A three-state model of the quadrupole moment Θ_zz of OBBO, bounded by hand

OBBO is linear, in the order O–B–B–O along z. It has O–B = 1.20 Å and B–B = 1.65 Å. Take the Coulomb Hamiltonian Ĥ of 10 electrons (16 more are frozen) in 9 orbitals: 5σg² 1πu⁴ 1πg⁴ of Hartree–Fock (RHF) in cc-pVDZ, and the span of their 4 most occupied MP2 natural virtuals. A is the quadrupole moment Θ_zz, ½Σq(3z² − r²) over all charges q, about the centre of nuclear charge (in ea₀²).

Keep only the RHF determinant Φ and the normalized parts 1πu 1πg → 2πu 2πg of ĤΦ and 1πu → 2πu of AΦ. In that order, rounding defines a finite model. With rows separated by semicolons, the energy above Φ's, in 0.01 Eh, is
H = [0, 34, 0; 34, 205, 2; 0, 2, 80],
and A = −11.703 + 0.1B, with
B = [0, 0, 109; 0, 81, 57; 109, 57, 41].
Enclose ⟨B⟩ in the lowest eigenvector ψ of H, whose eigenvalue is E₀. Bounds are rounded outwards.

The bounds on s² and 2sΔ, and the second proof's energy U, are rounded up before they are used. Widths and the percentage come from the printed numbers.

Without its first row and column, H has Gershgorin discs that start at 205 − 2 = 203 and 80 − 2 = 78. By interlacing, its second eigenvalue is at least β = 78. The discs of B give −125 ≤ B ≤ 207. A trial vector with mean energy U and variance σ² is within an angle of ψ whose sine s obeys s² ≤ σ²/(σ² + (β − U)²). If B has mean b and variance Δ² in it, splitting ψ along and across it gives b − 2sΔ − s²(b + 125) ≤ ⟨B⟩ ≤ b + 2sΔ + s²(207 − b).

Φ itself has U = b = 0, σ² = 34² = 1156 and Δ² = 109² = 11881. So s² ≤ 1156/(1156 + 78²) ≈ 0.160, 2sΔ ≤ 87.3, and ⟨B⟩ lies in [−108, 121].

First-order perturbation theory gives (1, −34/205, 0/80), and 20 times that rounds to v = (20, −3, 0). Then v·v = 409, Hv = (−102, 65, −6) and Bv = (0, −243, 2009), so U = −2235/409 ≈ −5.46455, σ² = 14665/409 − U² ≈ 5.9945, b = 729/409 ≈ 1.782 and Δ² = 4095130/409 − b² ≈ 10010. So s² ≤ 5.9945/(5.9945 + 83.465²) ≈ 0.000860, 2sΔ ≤ 5.87, and ⟨B⟩ lies in [−5, 8].

Correcting each entry but the first by its residual over H_ii − U gives (20, −3 − 48.6/210.5, 6/85.5), and 5 times that rounds to v = (100, −16, 0). Then v·v = 10256, Hv = (−544, 120, −32) and Bv = (0, −1296, 9988), so U = −56320/10256 ≈ −5.491420, σ² = 311360/10256 − U² ≈ 0.20312, b = 20736/10256 ≈ 2.022 and Δ² = 101439760/10256 − b² ≈ 9887. So s² ≤ 0.20312/(0.20312 + 83.491²) ≈ 2.92×10⁻⁵, 2sΔ ≤ 1.08, and ⟨B⟩ lies in [0.9, 3.2].

Correcting each entry but the first by its residual over H_ii − U gives (100, −16 − 32.1/210.5, 32/85.5), and 5 times that rounds to v = (500, −81, 2). Then v·v = 256565, Hv = (−2754, 399, −2) and Bv = (218, −6447, 49965), so U = −1409323/256565 ≈ −5.49304465, σ² = 7743721/256565 − U² ≈ 0.0087574, b = 731137/256565 ≈ 2.850 and Δ² = 2538112558/256565 − b² ≈ 9885. So s² ≤ 0.0087574/(0.0087574 + 83.493²) ≈ 1.26×10⁻⁶, 2sΔ ≤ 0.224, and ⟨B⟩ lies in [2.62, 3.08].

A second proof needs no gap. If H + λB − L is positive, its mean in ψ gives λ⟨B⟩ ≥ L − E₀ ≥ L − U, with U = −5.49304 from the last v. Each L is just under the lowest eigenvalue of H + λB, found numerically, at the best of 12 round λ of each sign. For λ = 0.001 and L = −5.49041 that matrix is [5.49041, 34, 0.109; 34, 210.57141, 2.057; 0.109, 2.057, 85.53141]. Eliminating from the last row up, exactly but shown rounded, leaves [5.490271, 33.997379; 33.997379, 210.52194], and finally 5.490271 − 33.997379²/210.52194 ≈ 4×10⁻⁶. All pivots are positive, so ⟨B⟩ ≥ (−5.49041 + 5.49304)/0.001 = 2.63.

For λ = −0.001 and L = −5.49601 that matrix is [5.49601, 34, −0.109; 34, 210.41501, 1.943; −0.109, 1.943, 85.45501]. Eliminating from the last row up, exactly but shown rounded, leaves [5.495871, 34.002478; 34.002478, 210.370832], and finally 5.495871 − 34.002478²/210.370832 ≈ 1×10⁻⁵. All pivots are positive, so ⟨B⟩ ≤ (−5.49601 + 5.49304)/(−0.001) = 2.97.

The second proof's interval is 1.4 times narrower than the first proof's best. Together they put ⟨B⟩ in [2.63, 2.97], and this model's ⟨A⟩ in [−11.44, −11.406] ea₀². Diagonalization (uncertified) gives E₀ = −5.49309, a second eigenvalue of 80.0 against β = 78, and ⟨B⟩ = 2.796, of whose size the width is 12%. With all ¹Ag states of these orbitals, ⟨A⟩ would be −10.55; the bounds cover neither the truncation nor the rounding.